Delsarte–Yudin and Cohn–Woo three-point bounds for 32 axes on ℝP⁴ with the logarithmic repulsion −ln r

N = 32 undirected axes in ℝ⁵ act as classical particles. Two at an angle θ have the distance r = sin θ. The energy E sums −ln r over all 496 pairs, and E₀ is its minimum.

Bounds are rounded outwards (lower ones down, upper ones up). The percentages that pairs and triples leave or close come from the printed bounds, and shares of the slack are rounded so that they add up.

With t = cos²θ, a pair has f(t) = −½ ln(1 − t). The zonal polynomials of ℝP⁴ are P₁ = (5t − 1)/4, P₂ = (21t² − 14t + 1)/8, P₃ = (429t³ − 495t² + 135t − 5)/64, P₄ = (2431t⁴ − 4004t³ + 2002t² − 308t + 7)/128, … By the addition theorem, each structure factor S_k = 1 + (1/16) Σ_pairs P_k(t) is a sum of squares. For h = Σ c_k P_k,
E = 512 c₀ − 16 h(1) + Σ_pairs (f − h) + 16 Σ_(k≥1) c_k S_k,
so E₀ ≥ 512 c₀ − 16 h(1) if h ≤ f and c₁, c₂, … ≥ 0.

Where should h touch f? The uniform moments are ⟨t^j⟩ = 1/5, 3/35, 1/21, … If S₁ to S_m vanished, a particle's 31 partners would have Σ t^j = 32⟨t^j⟩ − 1 = 27/5, 61/35, 11/21, … up to j = m. Rule m, the Gauss or Radau quadrature for these sums, puts w partners at each root t of a polynomial. As f's derivatives are nonnegative, its Hermite interpolant there is an h ≤ f. Each has c_k ≥ 0, and proves E₀ ≥ 16 Σ w f. The last column is the rule's own 1 + Σ w P_(m+1)(t), which no real configuration can make negative. All entries are calculated from the unrounded t and w.
m | polynomial | t (w) | f(t) | lower bound | S_(m+1)
1 | 155t − 27 | 0.174 (31) | 0.09570 | 47.46 | −2.1
2 | t(189t − 61) | 0 (14.27), 0.323 (16.73) | 0, 0.1949 | 52.163 | 0.26
At m = 3, 357t² − 98t − 3 has a root outside (0, 1). Rule 2 has S₄ = 2.8, S₅ = −0.32, S₆ = 1.3, S₇ = 1.2, S₈ = 1.1. Imposing S_k ≥ 0 up to k = 14 gives 52.218.

For an explicit h of degree 2, round the nodes to 0, 0.3, 0.3 (doubled where h is tangent). Calculated unrounded and shown to 6 decimals, f's divided differences are
order 0: 0, 0.178337, 0.178337
order 1: 0.594458, 0.714286
order 2: 0.399425
h = 0.594458t + 0.399425t(t − 0.3)
= 0.474631t + 0.399425t²
= 0.129163 + 0.592731 P₁ + 0.152162 P₂.
Here f − h = t(t − 0.3)² f⁽³⁾(ξ)/6 ≥ 0, h(1) = 0.874056 and E₀ ≥ 52.14.

Could real particles follow rule 2? Call its shells A, B. The polynomials ℓ_a = Σ ℓ_ak P_k that are 1 on shell a and 0 on the others are 0.3803 − 2.4787 P₁, 0.6197 + 2.4787 P₁. Sums of their products would be uniform averages, so a pair in shell c, at t, would carry 32 Σ ℓ_ak ℓ_bk P_k(t)/n_k − ℓ_a(1)δ_bc − ℓ_b(1)δ_ac triangles with the other sides a and b, where n_k = 1, 14 counts harmonics. The table uses the unrounded t and ℓ.
ab on c | Gram determinant (best signs) | count
AA on A | 1 | 5.315
AB on A | 0.677 | 7.954
BB on A | 0.354 | 8.777
AA on B | 0.677 | 6.784
AB on B | 0.354 | 7.485
BB on B | 0.398 | 8.246
The counts aren't all integers.

For three distinct particles x, y, z let u = x·y, v = x·z, p = y·z − uv and q = (1 − u²)(1 − v²). The zonal polynomials of the azimuths about x become Q₀ = 1, Q₁ = p, Q₂ = (4p² − q)/3, Q₃ = 2p³ − pq, Q₄ = (16p⁴ − 12p²q + q²)/5, Q₅ = (16p⁵ − 16p³q + 3pq²)/3, … Averaged over triples, for i, j of the parity of k, M_k[i, j] = 30⟨u^i v^j Q_k⟩ + ⟨u^(i+j) (1 − u²)^k⟩ is positive semidefinite, by the same addition theorem, and the Gram determinant requires q ≥ p². A semidefinite program adds this up to total degree D, and interval arithmetic verifies its bound.
D | moments | nearest shells t (w) with w > 0.06, uncertified | lower bound | seconds
8 | 14 | 0.01 (15), 0.33 (16) | no gain | 0.3
12 | 33 | 0 (3.2), 0.01 (11.8), 0.33 (16) | 52.219 | 0.7
16 | 63 | 1×10⁻⁵ (9.9), 0.03 (5.1), 0.18 (1.3), 0.34 (14.7) | 52.273 | 1.0
20 | 107 | 0.004 (12.6), 0.08 (3.3), 0.33 (12.5), 0.37 (2.6) | 52.283 | 4.9
24 | 168 | 0.0005 (11.1), 0.02 (1.8), 0.1 (3.3), 0.34 (14.8) | 52.284 | 40

The best of 1000 numerical descents has, numerically, 16 kinds of site, with t from 0 to 0.457. Its verified energy gives 52.284 ≤ E₀ ≤ 52.424. Random positions average 69.53, so the correlation energy (the amount that the upper bound saves) is 17.11. Pairs alone leave 1.2% of the correlation energy. Triples close 0% of that at D = 8, 0.5% at D = 12, 26.7% at D = 16, 31.6% at D = 20 and 32.0% at D = 24, leaving 0.82%.

At D = 16 the gain over pairs (uncertified) falls to 77% without q ≥ p², 94% without M₀, 33% without M₁, 43% without M₂, 32% without M₃, 46% without M₄ and 70% without M₅. These tests don't cover the other constraints. At D = 24, S₁ to S₆ are 0, 0.0032, 0.40, 2.4, 0.14, 0.95 in the relaxed optimum (where 0 means under 10⁻⁴) and 0.00016, 0.0073, 0.53, 2.2, 0.28, 1.1 in the trial. On the trial, the certificate's slack comes from penalized triangles (37%), M₄ (18%), M₅ (17%), M₂ (15%), M₃ (7%) and smaller terms (6%). No pair's slack can exceed the gap, so interval bounds on it show that a ground state has every r ≥ 0.17.